Raising a lower bound a few Pauli strings at a time: one C–C π bond of the molecule C#CC[SiH3] with its C1–C2 bond stretched to 2.75 Å

The molecule C₃H₆Si (SMILES C#CC[SiH3], with its heavy atoms numbered from the left), with its C1–C2 bond stretched from 1.20 to 2.75 Å. We keep 2 electrons in 2 atom-centred combinations of RHF/6-31G orbitals, and freeze the other 36. They are 1 = p(C1), 2 = p(C2).

Let a_p and b_p remove an up and a down electron from orbital p, and E_pq = a_p†a_q + b_p†b_q. Then H = Σ h_pq E_pq + ½ Σ (pq|rs) (E_pq E_rs − δ_qr E_ps) is defined by these rounded integrals, with h_pq = h_qp and (pq|rs) = (qp|rs) = (rs|pq). Any others are set to zero. That can drop small repulsion integrals, apart from their mean field, which we add to h. With that and the rounding, this H is only a model of the active space. Energies are in millihartree.
h11 = −649, h22 = −391, h12 = −24
(11|11) = 534, (11|22) = 188, (22|22) = 578
(12|12) = 2
(11|12) = −8, (22|12) = −15

Number the spin orbitals so that c_p = a_p and c_(p+2) = b_p. The Jordan–Wigner transformation gives each a qubit, with c_j = Z_1⋯Z_(j−1)(X_j + iY_j)/2, so that its occupation is (1 − Z_j)/2. Then H is the average of this sum and its image under the exchange of up and down, j ↔ j + 2:
−575 + 195 Z1 − 85 Z2 − 35.5 Y1Y2 − 35.5 X1X2 + 93 Z1Z2 + 133.5 Z1Z3 + 94 Z1Z4 + 144.5 Z2Z4 + 4 Y1Y2Z3 + 4 X1X2Z3 + 7.5 Y1Y2Z4 + 7.5 X1X2Z4 + 0.5 Y1Y2Y3Y4 + Y1Y2X3X4 + 0.5 X1X2X3X4

E₀ is the lowest energy of this finite-basis H for N↑ = 1 up and N↓ = 1 down electrons. ⟨H⟩ is linear in the moments, the expectation values of Pauli strings. As H is real, we can take the state to be real. Then strings with an odd number of Y's have moment zero, and so do those that change N↑ by an odd number. We also average the state over the exchange, so that images have the same moment. Minimizing ⟨H⟩ over all values of the moments that meet a chosen set of necessary conditions is a semidefinite program, and gives a lower bound (the moment or sum-of-squares hierarchy, or bootstrap).

The conditions that we impose are:
- Box bounds: every moment is within ±1.
- The square O†O has ⟨O†O⟩ ≥ 0 for every real combination O of the operators in a chosen basis, so that their moment matrix ⟨A†B⟩ is positive semidefinite. The basis can hold 1 and any string that is quadratic in the fermions: a single Z, or X or Y on each of two qubits with Z's between them, times i if it has one Y. The matrix has two blocks: mixed, for those that change N↑ by one, and same-spin, for the others. A moment enters the program when it first appears in H or in a condition, so a larger basis can bring new unknowns. So we test a candidate on the known part of its matrix, leaving out the operators whose products with it are new moments.
- Sum rules: ⟨(2N↑ − 2)P⟩ = ⟨(2N↓ − 2)P⟩ = 0 for every operator P that the basis can hold, where 2N↑ = 2 − Z1 − Z2 and 2N↓ = 2 − Z3 − Z4.

This H is small enough to diagonalize, so we do that first. To make a trial state, we take the main kets of the exact lowest state, and optimize and round their amplitudes. This trial state, which we don't normalize, gives an upper bound. Its kets give the qubits in order, with Z = 1 on 0 and Z = −1 on 1.
ψ = 50|0110⟩ + 50|1001⟩ + 29|1010⟩ + 6|0101⟩
Its energy is U ≈ −873.162. By the gap we mean U minus the lower bound, and by a gain or loss a rise or fall of the lower bound. We also use E₀ to judge our progress and decide when to stop.

We start with these operators in the basis:
Block same-spin: 1
The bound is then −1212.

At each step we look for single operators or small groups that would rule out the current minimizer, and shortlist them, mainly by cheap estimates that use ψ. We try each candidate by solving again, and keep the one that raises the bound most per operator. Those that we show or work through are picked afterwards: the winner, and a sample that favours large gains and violations. Choices are made before rounding, and ties or very near ties are broken arbitrarily. Gains, losses and computed bounds follow from the rounded gaps, so a very small gain or loss shows as zero. Moments, matrix entries, weights and other diagnostics are each rounded from unrounded values, so they can disagree in the last digits, or show as zero when small. Numbers are computed in floating point unless they are called proved. Proved bounds are rounded outwards, and the windows between them come from the printed numbers. By the minimizer we mean the optimal moments, taken near their analytic centre if they aren't unique.

In tables, O combines the new operators, and perhaps some already in the basis, so that its square has a negative average at the minimizer.

Step 1. The gap is 339. We try 23 candidates, and show 9.
The off-diagonal moments that lower the minimizer's energy most, relative to ψ, are ⟨Y1Y2⟩ = 1 (0.60 in ψ; coefficient −35.5 in ⟨H⟩, counting every term with this moment), ⟨X1X2⟩ = 1 (0.60 in ψ; coefficient −35.5 in ⟨H⟩) and ⟨Y1Y2Z4⟩ = −1 (0.39 in ψ; coefficient 7.5 in ⟨H⟩).
add | O | ⟨O†O⟩ | in ψ | gain
Z1, X1X2, Z3 | Z3 + 0.8 Z1 − 0.8 X1X2 + 1 | −5.1 | 1.3 | 237
Z1, Z3 | Z1 + Z3 + 1 | −3.0 | 1.0 | 227
Z1, Z4 | Z1 − Z4 + 1 | −3.0 | 1.0 | 227
Y1Y2, Z2, Z4 | Z4 + 0.8 Y1Y2 + 0.8 Z2 − 1 | −5.1 | 1.3 | 237
X1X2, Z2, Z3 | Z3 − 0.8 X1X2 − 0.8 Z2 + 1 | −5.1 | 1.3 | 237
Z2, Z3 | Z2 − Z3 − 1 | −3.0 | 1.0 | 227
Z2, Z4 | Z2 + Z4 − 1 | −3.0 | 1.0 | 227
iY3X4, Y3Y4 | Y3Y4 − 0.7 iY3X4 − 0.7 | −0.82 | 1.0 | 62
Y1Z2Y3, iX1Z2Y3, X1Z2Z3X4 | Y1Z2Y3 + iX1Z2Y3 − X1Z2Z3X4 | −3.0 | 2.3 | 7
We keep Z1 and Z3.

Step 2. The gap is 112.1. We try 23 candidates, and show 12.
(a) The minimizer has ⟨X1X2⟩ = 1 (0.60 in ψ; coefficient −35.5 in ⟨H⟩) and ⟨Z1Z3⟩ = −0.71. For O = Z1 − 0.8 iY1X2 + 0.6 Z3,
⟨O†O⟩ = 2 − 1.6⟨X1X2⟩ + 1.2⟨Z1Z3⟩ = 2.00 − 1.60 − 0.85 = −0.45, against 0.21 in ψ.
Adding iY1X2 gains 57.9.
(b) The minimizer has ⟨Y1Y2Z3⟩ = 1 (−0.39 in ψ; coefficient 4 in ⟨H⟩), ⟨Z1⟩ = −0.38 and ⟨Y1Y2⟩ = 1. For O = Y1Y2 − 0.8 Z3 − 0.8,
⟨O†O⟩ = 2.28 − 1.6⟨Y1Y2Z3⟩ − 1.6⟨Y1Y2⟩ + 1.28⟨Z1⟩ = 2.28 − 1.60 − 1.60 − 0.49 = −1.41, against 1.8 in ψ.
Adding Y1Y2 gains 10.6.
Gains from other candidates: Y1Y2, X1X2 and Z4 → 16.3; Y1Y2, iY3X4 and Z4 → 62.2; Y1Y2 and Y3Y4 → 11.5; Y1Y2 and X3X4 → 18.1; X1X2, iY3X4 and Z4 → 62.2; X1X2 and Y3Y4 → 18.1; iX1Y2 → 57.9; iY3X4 → 57.9; iX3Y4 → 57.9; iY1Z2X3, Y1Z2Y3 and X2X3 → 4.7.
We keep iY1X2.

The dual solution is a certificate: it writes ⟨H⟩ as the bound plus nonnegative terms, such as weighted squares. A term's slack is its value in ψ, so the slacks add up to the gap and show where the bound, or ψ, falls short. In a tight certificate, an operator's square can therefore have a large weight only if the operator nearly annihilates ψ. A certificate's split into squares isn't unique, so squares that we quote in different places can come from different splits. If a square averages to −v at the minimizer, forcing it up to zero should raise the bound by about kv²/2, where k is its stiffness. A new operator often gains more than that, since it allows other squares too. One extra solve gives the stiffness of every square: 1/k = gᵀ(∇²Φ)⁻¹g, where g is the gradient of that average with respect to the independent moments, and Φ = −μ Σ log det is the interior-point solver's barrier, summed over the blocks and scalar inequalities, at the central path's point with μ = gap/200. These estimates can be a poor guide, so we leave them out at steps where box bounds account for much of the gap, and out of a step's table, or its set of worked examples, if that has an estimate far above the gap.

Step 3. The gap is 54.2. We try 23 candidates, and show 10.
Terms with most slack, taking at most one from each block: the square of Z1 + 0.92 Z3 − 0.36 iY1X2 + 0.73 with weight 100 has 41.
(a) The minimizer has ⟨Y1Y2Z3⟩ = 1 (−0.39 in ψ; coefficient 4 in ⟨H⟩), ⟨Z1⟩ = −0.38, ⟨Y1Y2⟩ = 0.36 and ⟨Z1Z3⟩ = −0.65. For O = Z1 − 0.8 Y3Y4 + 0.6 Z3 + 0.6,
⟨O†O⟩ = 2.36 − 1.6⟨Y1Y2Z3⟩ + 1.2⟨Z1Z3⟩ + 1.92⟨Z1⟩ − 0.96⟨Y1Y2⟩ = 2.36 − 1.60 − 0.78 − 0.73 − 0.35 = −1.10, against 1.3 in ψ.
Adding Y3Y4 would give the enlarged matrix the lowest eigenvalue −0.50, whose eigenvector's square has stiffness 56, which suggests a gain of 7.0. It gains 4.3.
(b) The minimizer has ⟨Y1Y2X3X4⟩ = −1 (0.91 in ψ; coefficient 1 in ⟨H⟩). For O = Y3Y4 − 0.7 Z1 + 0.7 X1X2,
⟨O†O⟩ = 1.98 − 1.4⟨Y1Y2Z3⟩ + 1.4⟨Y1Y2X3X4⟩ = 1.98 − 1.40 − 1.40 = −0.82, against 3.8 in ψ.
Adding X1X2 and Y3Y4 would give eigenvalue −1.1 and stiffness 15, so we expect 9.1. They gain 8.6, and separately they gain 3.9 and 4.3.
Gains from other candidates: Y1Y2 → 3.9; Y1Y2, X1X2 and Y3Y4 → 9.1; Y1Y2, Z2 and X3X4 → 8.6; Y1Y2 and X3X4 → 8.6; Y1Y2, X3X4 and Z4 → 8.6; X1X2 → 3.9; X1X2 and X3X4 → 4.7; iY1Z2X3, Y1Z2Z3Y4 and iX1Z2Z3Y4 → 0.9.
We keep Y3Y4.

Step 4. The gap is 49.9. We try 22 candidates, and show 9.
(a) The minimizer has ⟨Y1Y2X3X4⟩ = −1 (0.91 in ψ; coefficient 1 in ⟨H⟩) and ⟨X1X2Z3⟩ = 1 (−0.39 in ψ; coefficient 4 in ⟨H⟩). For O = X1X2 − 0.7 Z3 + 0.7 Y3Y4,
⟨O†O⟩ = 1.98 − 1.4⟨X1X2Z3⟩ + 1.4⟨Y1Y2X3X4⟩ = 1.98 − 1.40 − 1.40 = −0.82, against 3.8 in ψ.
Adding X1X2 would give eigenvalue −0.73 and stiffness 15, so we expect 4.0. It gains 4.3.
(b) The minimizer has ⟨Z1Z2⟩ = −1 and ⟨Y1Y2Z3⟩ = −0.24. For O = X3X4 − 0.8 Z1 − 0.8 Y3Y4,
⟨O†O⟩ = 2.28 − 1.6⟨X1X2Z3⟩ + 1.6⟨Z1Z2⟩ + 1.28⟨Y1Y2Z3⟩ = 2.28 − 1.60 − 1.60 − 0.31 = −1.23, against 0.81 in ψ.
Adding X3X4 would give eigenvalue −0.72 and stiffness 52, so we expect 13. It gains 4.3.
Gains from other candidates: Y1Y2 → 0.4; X1X2, Z2 and X3X4 → 4.8; Y1Z2Y3, iX1Z2Y3 and X1Z2Z3X4 → 0.9; iY1Z2Z3X4, iX1Z2Y3 and iX2Y3 → 0.9; X1Z2X3, iX1Z2Y3 and Y2Y3 → 0.9; X1Z2X3, X1Z2Z3X4 and Y2Y3 → 0.5; iX1Z2Y3, iY2X3 and Y2Y3 → 0.9.
We keep X1X2.

Step 5. The gap is 45.6. We try 28 candidates, and show 4.
Off the diagonal, the energy is lowered most by ⟨X1X2Z4⟩ = 0.13 (0.39 in ψ; coefficient 7.5 in ⟨H⟩) and ⟨Y1Y2X3X4⟩ = −0.69 (0.91 in ψ; coefficient 1 in ⟨H⟩).
Gains from some candidates: Y1Y2 → 0.5; iX3Y4 → 0.4; iY1Z2X3, Y1Z2Z3Y4 and iX2Z3Y4 → 0.1; iY1Z2X3, X2Z3X4 and iX2Z3Y4 → 0.0.
A larger group can help where its members can't. So when progress is slow, we may also add many of a block's operators at once, and repeatedly drop those that the certificate needs least. Of the groups along the way that are small enough for one step (never over 14) and keep over 15% of the gain that the pruning starts with, we take the one that gains most per operator. Blocks that lack fewer than four operators are left out. A dash means that the operators added gain too little to be worth pruning, or that pruning left no such group.
block | missing operators | gain from all | group left by pruning | its gain | per operator
same-spin | 7 | 0.7 | – | – | –
mixed | 16 | 45.6 | iY2Z3X4, Y2Z3Y4, X2Z3X4, iX2Z3Y4 | 32.5 | 8.1
We keep iY2Z3X4, Y2Z3Y4, X2Z3X4 and iX2Z3Y4.

Step 6. The gap is 13.11. We try 22 candidates, and show 10.
Terms with most slack: the square of Z1 + 0.73 Z3 − 0.67 iY1X2 + 0.38 + … with weight 43 has 8.3; the square of iY2Z3X4 − Y2Z3Y4 + X2Z3X4 + iX2Z3Y4 with weight 28 has 2.8.
Off the diagonal, the energy is lowered most by ⟨Y1Y2⟩ = 0.68 (0.60 in ψ; coefficient −35.5 in ⟨H⟩), ⟨X1X2⟩ = 0.68 (0.60 in ψ; coefficient −35.5 in ⟨H⟩), ⟨X1X2Z4⟩ = 0.10 (0.39 in ψ; coefficient 7.5 in ⟨H⟩) and ⟨Y1Y2Z4⟩ = 0.20 (0.39 in ψ; coefficient 7.5 in ⟨H⟩).
add | lowest eigenvector of the enlarged matrix | eigenvalue −v | eigenvector's square in ψ | k | kv²/2 | gain
Y1Y2 | 0.7 Y1Y2 + 0.6 Y3Y4 − 0.2 X1X2 − 0.4 + … | −0.65 | 0.64 | 6.9 | 1.5 | 0.61
X3X4 | 0.7 X3X4 + 0.6 X1X2 − 0.2 Y3Y4 − 0.4 + … | −0.64 | 0.67 | 6.9 | 1.4 | 0.61
iY1Z2Z3X4 | 0.6 X2Z3X4 − 0.5 Y2Z3Y4 + 0.4 iY2Z3X4 − 0.3 iY1Z2Z3X4 + … | −0.087 | 0.011 | 3300 | 12 | 7.83
Y1Z2Z3Y4 | 0.6 iX2Z3Y4 + 0.5 iY2Z3X4 − 0.4 Y2Z3Y4 + 0.3 Y1Z2Z3Y4 + … | −0.087 | 0.011 | 3300 | 12 | 7.83
iX1Z2Y3 | 0.7 iY2Z3X4 + 0.6 iX1Z2Y3 − 0.3 Y2Z3Y4 + 0.3 X2Z3X4 | −0.069 | 1.6 | 6.1 | 0.01 | 0.04
iX1Z2Y3, X1Z2Z3X4, Y2Y3 | 0.5 iY2Z3X4 + 0.5 iX1Z2Y3 − 0.5 X1Z2Z3X4 + 0.5 Y2Y3 + … | −1.4 | 0.73 | 4.2 | 4.1 | 9.14
X1Z2Z3X4 | 0.6 iY2Z3X4 + 0.5 iX2Z3Y4 + 0.4 X2Z3X4 − 0.3 X1Z2Z3X4 + … | −0.11 | 0.018 | 1400 | 8.5 | 8.19
iX1Z2Z3Y4 | 0.6 Y2Z3Y4 − 0.5 X2Z3X4 − 0.4 iX2Z3Y4 + 0.3 iX1Z2Z3Y4 + … | −0.11 | 0.018 | 1400 | 8.5 | 8.19
iY2X3, X2X3 | 0.5 Y2Z3Y4 − 0.5 iX2Z3Y4 − 0.4 iY2Z3X4 − 0.4 X2Z3X4 + … | −0.13 | 0.035 | 700 | 5.9 | 7.83
Y2Y3, iX2Y3 | 0.5 iY2Z3X4 + 0.5 X2Z3X4 − 0.4 Y2Z3Y4 + 0.4 iX2Z3Y4 + … | −0.18 | 0.057 | 280 | 4.5 | 8.19
We keep X1Z2Z3X4. The new certificate has X1Z2Z3X4 in the square of iY2Z3X4 + 0.89 iX2Z3Y4 + 0.7 X2Z3X4 − 0.33 X1Z2Z3X4 + …, with weight 52, and its cross terms with X1Z2Z3X4 supply −34 of the coefficient −35.5 of ⟨X1X2⟩ in ⟨H⟩.

Step 7. The gap is 4.92. We try 22 candidates, and show 8.
Off the diagonal, the energy is lowered most by ⟨Y1Y2Z4⟩ = −0.13 (0.39 in ψ; coefficient 7.5 in ⟨H⟩), ⟨Y1Y2X3X4⟩ = −0.29 (0.91 in ψ; coefficient 1 in ⟨H⟩), ⟨Y1Y2Y3Y4⟩ = −1 (0.91 in ψ; coefficient 0.5 in ⟨H⟩) and ⟨X1X2X3X4⟩ = −1 (0.91 in ψ; coefficient 0.5 in ⟨H⟩).
add | O | ⟨O†O⟩ | in ψ | gain
Y1Y2 | Y1Y2 + Y3Y4 − 0.8 | −1.2 | 2.6 | 3.96
X3X4 | X1X2 + X3X4 − 0.8 | −1.2 | 2.6 | 3.96
iX3Y4 | X1X2 + 0.9 Y3Y4 + 0.5 Z3 + 0.4 iX3Y4 − 1 | −0.092 | 2.0 | 0.45
iY1Z2Z3X4, iX2Y3 | X2Z3X4 − 0.7 iY1Z2Z3X4 − 0.7 iX2Y3 − 0.6 Y2Z3Y4 | −0.41 | 0.72 | 3.00
Y1Z2Z3Y4 | Y1Z2Z3Y4 + 0.9 X1Z2Z3X4 − 0.9 Y2Z3Y4 + 0.7 X2Z3X4 + 0.7 iX2Z3Y4 | −0.52 | 0.23 | 3.00
iX1Z2Y3, Y2Y3 | iX1Z2Y3 − X1Z2Z3X4 + Y2Y3 + iY2Z3X4 | −4.6 | 2.9 | 0.95
iY2X3 | Y2Z3Y4 − 0.8 X2Z3X4 − 0.7 iY2Z3X4 − 0.7 iX2Z3Y4 + 0.6 iY2X3 | −0.34 | 0.094 | 3.00
X2X3 | iX2Z3Y4 + 0.8 iY2Z3X4 − 0.7 Y2Z3Y4 + 0.7 X2Z3X4 − 0.6 X2X3 | −0.34 | 0.094 | 3.00
We keep Y1Y2. To see why Y1Y2 and X1X2 go together, note that Y1Y2|0110⟩ = X1X2|0110⟩. So this ket of ψ is annihilated by Y1Y2 − X1X2. Its square averages to 0 in ψ, against 1.0 for Y1Y2 alone. The new certificate has Y1Y2 in the square of X1X2 − 0.99 Y1Y2 + …, with weight 399.

Step 8. The gap is 0.962. We try 4 candidates.
Off the diagonal, the energy is lowered most by ⟨X1X2X3X4⟩ = −1 (0.91 in ψ; coefficient 0.5 in ⟨H⟩).
add | O | ⟨O†O⟩ | in ψ | gain
X3X4 | Y1Y2 − X1X2 − X3X4 | −2.8 | 1.0 | 0.954
iX1Z2Y3 | iX1Z2Y3 + iY2Z3X4 − 0.8 X1Z2Z3X4 | −1.3 | 2.6 | 0.394
iX1Z2Y3, Y2Y3 | iX1Z2Y3 − X1Z2Z3X4 + Y2Y3 + iY2Z3X4 | −4.7 | 2.9 | 0.954
Y2Y3 | X1Z2Z3X4 − Y2Y3 − 0.8 iY2Z3X4 | −1.3 | 2.6 | 0.954
We keep X3X4. Note that X3X4|0110⟩ = Y3Y4|0110⟩. So this ket of ψ is annihilated by X3X4 − Y3Y4. Its square averages to 0 in ψ, against 1.0 for X3X4 alone. The new certificate has X3X4 in the square of X3X4 − 0.99 Y3Y4 + 0.04 Z1 + 0.03 Z3 + …, with weight 337.

With 12 operators added, the bound is −873.170 and the gap is 0.008. We stop here, because little is left to gain in this way.

Putting every allowed operator into the basis would leave a gap of 0.008.

To see which of the first 7 choices still matter, we take each out of the final basis in turn:
operators | gain when added | loss if removed now
Z1, Z3 | 227 | 14.32
iY1X2 | 57.9 | 6.90
Y3Y4 | 4.3 | 0.954
X1X2 | 4.3 | 0.954
iY2Z3X4, Y2Z3Y4, X2Z3X4, iX2Z3Y4 | 32.5 | 44.9
X1Z2Z3X4 | 8.19 | 12.03
Y1Y2 | 3.96 | 0.954

For a proof in whole numbers, we take the conditions that we chose, and leave out operators or split blocks wherever that loses little. We then search for whole numbers near their sum-of-squares certificate for 40⟨H⟩, by lattice reduction and simulated annealing, having found nothing good enough for 20⟨H⟩. Each Gram matrix W below is given by its lower triangle. It is positive semidefinite, since in Gaussian elimination every pivot is positive, and so Σ W_AB ⟨A†B⟩ ≥ 0.

X3X4: 40103
Y1Y2: 78 39901
Y3Y4: −39980 10 39892
X1X2: 10 −39847 −58 39846
Z1: 503 337 −326 −119 930
Z3: 385 256 −246 −83 734 580
iY1X2: −312 −208 201 71 −584 −461 367
Pivots: 40103, 39901, 34, 7.2, 1.0, 0.21, 0.23

iY2Z3X4: 2316
iX2Z3Y4: 2036 1790
X2Z3X4: 1549 1362 1037
Y2Z3Y4: −1358 −1194 −909 797
X1Z2Z3X4: −836 −735 −559 490 302
Pivots: 2316, 0.15, 0.49, 0.18, 0.03

Sum rules: (2N↑ − 2)(−7942 + 234581 Z1 − 1420 iY1X2 − 3870 Z3 − 300 Y3Y4 + 680 X3X4 + 110 Z4)
Subtract the averages of all these from 40⟨H⟩. For example, these coefficients of 40⟨H⟩ split as follows:
⟨Y1Y2⟩: −1420 = −1420 (sum rules)
⟨X1X2⟩: −1420 = −1168 (same-spin) − 1672 (mixed) + 1420 (sum rules)
⟨Y1Y2Z3⟩: 160 = −140 (same-spin) + 300 (sum rules)
⟨X1X2Z3⟩: 160 = 840 (same-spin) − 680 (sum rules)
⟨Y1Y2X3X4⟩: 40 = 40 (same-spin)
⟨Y1Y2Z4⟩: 300 = 300 (sum rules)
⟨X1X2Z4⟩: 300 = 980 (mixed) − 680 (sum rules)
The remainder is 43720 + 78647⟨Z1Z2⟩ + 2⟨Z1Z3⟩, which by the box bounds is at least −34929.
So E₀ ≥ −34929/40. The computed bound was −873.170, so this shorter proof gives up 0.055.

With the trial state, we have proved −873.225 ≤ E₀ ≤ −873.161, a window of 0.064. Our earlier diagonalization gave E₀ ≈ −873.170, so the lower bound is off by 0.055 and the upper by 0.009.